Grand potential of free fermions on the rutile net with two types of bond at T = 1

The infinite rutile net has sites A to F in each cell (r₁,r₂,r₃). With a bare letter meaning cell 0, the bonds of type 1 are the translates of A–D, A–D(0,0,−1), A–E, A–E(0,0,−1), B–F, B–F(0,0,−1), C–F and C–F(0,0,−1); those of type 2 are the translates of A–B(1,0,0), A–C(0,−1,0), D–F(1,−1,0) and E–F. Spinless fermions hop with the one-particle matrix h, whose elements are −2 on type 1 and −1 on type 2, at zero chemical potential. With Boltzmann's constant 1, bound W = −T ln 2 − Ω, where Ω is the grand potential per site.

Bounds are rounded outwards (lower ones down, upper ones up), and the gaps between them come from the printed numbers.

Over h's eigenvalues ε, Ω = ⟨ε⟩/2 − T⟨ln 2cosh(ε/2T)⟩. So W is the mean of g(x) = ln cosh((1/2)√x) over the spectrum of x = h². As a sum of T ln(1 + x/ν²) over Matsubara frequencies ν, g has derivatives of alternating sign. The absolute entries of h map the site weights (3, 2, 2, 2, 2, 3) to (20, 15, 15, 15, 15, 20), at most 15/2 times as much, so x ≤ 225/4.

Summing the squares in a row of hᵏ gives the diagonal of h²ᵏ.
At A and F, h²: 4×2² + 2×1² = 18; h⁴: 18² + 2×8² + 8×2² = 484; h⁶: 4×54² + 2×26² + 4×16² + 4×12² + 6×8² + 12×4² + 12×2² = 15240; h⁸: 484² + 2×304² + 8×104² + 2×64² + 8×32² + 4×16² + 12×8² + 8×4² = 523920.
At B, C, D and E, h²: 2×2² + 1² = 9; h⁴: 9² + 8² + 4×4² + 8×2² + 1² = 242; h⁶: 2×54² + 26² + 2×16² + 2×12² + 3×8² + 6×4² + 6×2² = 7620.

For k = 0, 1, …, the moments mₖ = ⟨xᵏ⟩ begin 1, 12, 968/3, 10160, 349280, 12746432, 1458985088/3, 19211674368. The means of (225/4 − x)xᵏ begin 177/4, 1057/3, 7990, 222220, 6900568, 691975312/3.

A Gauss, Radau or Lobatto rule replaces the spectrum by a few weighted nodes with the same moments up to order K, fixing none, one or both ends of x's range as nodes. The others are the roots of a polynomial that is orthogonal under the weight which vanishes at those ends. The rule integrates a Hermite interpolant of g, whose remainder has one sign, so rules with a node at 0 give lower bounds and the others upper bounds.
K = 1: Lobatto gives (59/75) g(0) + (16/75) g(225/4), so W ≥ 0.652.
   Gauss gives g(12), so W ≤ 1.070.
K = 2: Radau gives (67/121) g(0) + (54/121) g(242/9), so W ≥ 0.850.
   Radau gives 0.9164 g(4228/531) + 0.08362 g(225/4) ≈ 0.711 + 0.256, so W ≤ 0.967.
K = 3: Lobatto gives 0.5105 g(0) + 0.46278 g(22.677) + 0.02676 g(225/4) ≈ 0 + 0.7851 + 0.0818, so W ≥ 0.866.
   Gauss, from the roots of 201x² − 7074x + 20032, gives 0.6931 g(3.106) + 0.3069 g(32.09) ≈ 0.240 + 0.658, so W ≤ 0.898.
K = 4: Radau, from the roots of 313x² − 16050x + 166560, gives 0.4500 g(0) + 0.36887 g(14.449) + 0.1811 g(36.83) ≈ 0 + 0.4535 + 0.4244, so W ≥ 0.877.
   Radau, from the roots of x² − 30.5908x + 63.0089, gives 0.63918 g(2.2210) + 0.348481 g(28.3698) + 0.0123388 g(225/4) ≈ 0.16311 + 0.68820 + 0.03772, so W ≤ 0.890.
K = 5: Lobatto, from the roots of x² − 45.3645x + 398.038, gives 0.4297 g(0) + 0.334128 g(11.8912) + 0.23096 g(33.473) + 0.005259 g(225/4) ≈ 0 + 0.35496 + 0.50874 + 0.01608, so W ≥ 0.8797.
   Gauss, from the roots of 14054x³ − 863529x² + 12506826x − 14238528, gives 0.5599 g(1.243) + 0.32190 g(20.564) + 0.118185 g(39.6369) ≈ 0.08283 + 0.51018 + 0.29033, so W ≤ 0.8834.

Gaps are relative to the last row's midpoint, W ≈ 0.881, and some odd K are skipped.
K | W ≥ | W ≤ | gap/W
6 | 0.8810 | 0.8824 | 0.16%
7 | 0.88124 | 0.88171 | 0.053%
8 | 0.88140 | 0.88159 | 0.022%
10 | 0.881451 | 0.881477 | 0.0030%
12 | 0.8814579 | 0.8814616 | 0.00042%
14 | 0.88145882 | 0.88145935 | 6.0×10⁻⁵%
These rules and 14 exact moments took 0.9 s. The high-temperature series begins 3/2 − 121/72 + 127/36 − 37111/4032 ≈ −5.857, with growing terms. At K = 8, knowing only x ≤ 225/2 gives W ≤ 0.88165, and having no ceiling W ≤ 0.88171, which multiply the gap by 1.3 and 1.6.

Now reverse the hopping's sign on the bonds A–D and A–B(1,0,0) and their translates.
At A, h²: 4×2² + 2×1² = 18; h⁴: 18² + 8×2² = 356; h⁶: 4×38² + 2×26² + 4×8² + 16×4² + 12×2² = 7688.
At B and C, h²: 2×2² + 1² = 9; h⁴: 9² + 8² + 4×4² + 8×2² + 1² = 242; h⁶: 2×54² + 26² + 2×16² + 2×8² + 8×4² + 6×2² = 7300.
At D, h²: 2×2² + 1² = 9; h⁴: 9² + 4×4² + 8×2² + 1² = 178; h⁶: 2×38² + 26² + 8×4² + 6×2² = 3716.
At E, h²: 2×2² + 1² = 9; h⁴: 9² + 4×4² + 8×2² + 1² = 178; h⁶: 2×38² + 26² + 2×12² + 2×8² + 6×4² + 6×2² = 4100.
At F, h²: 4×2² + 2×1² = 18; h⁴: 18² + 2×8² + 8×2² = 484; h⁶: 4×54² + 2×26² + 4×16² + 2×12² + 2×8² + 14×4² + 12×2² = 14728.
The moments become 1, 12, 280, 7472, 655648/3, 20447296/3, …, first differing at m₂. With the same K for both models, it takes K = 3 to prove that this lowers Ω, by W ≥ 0.901 against the old bound, W ≤ 0.898.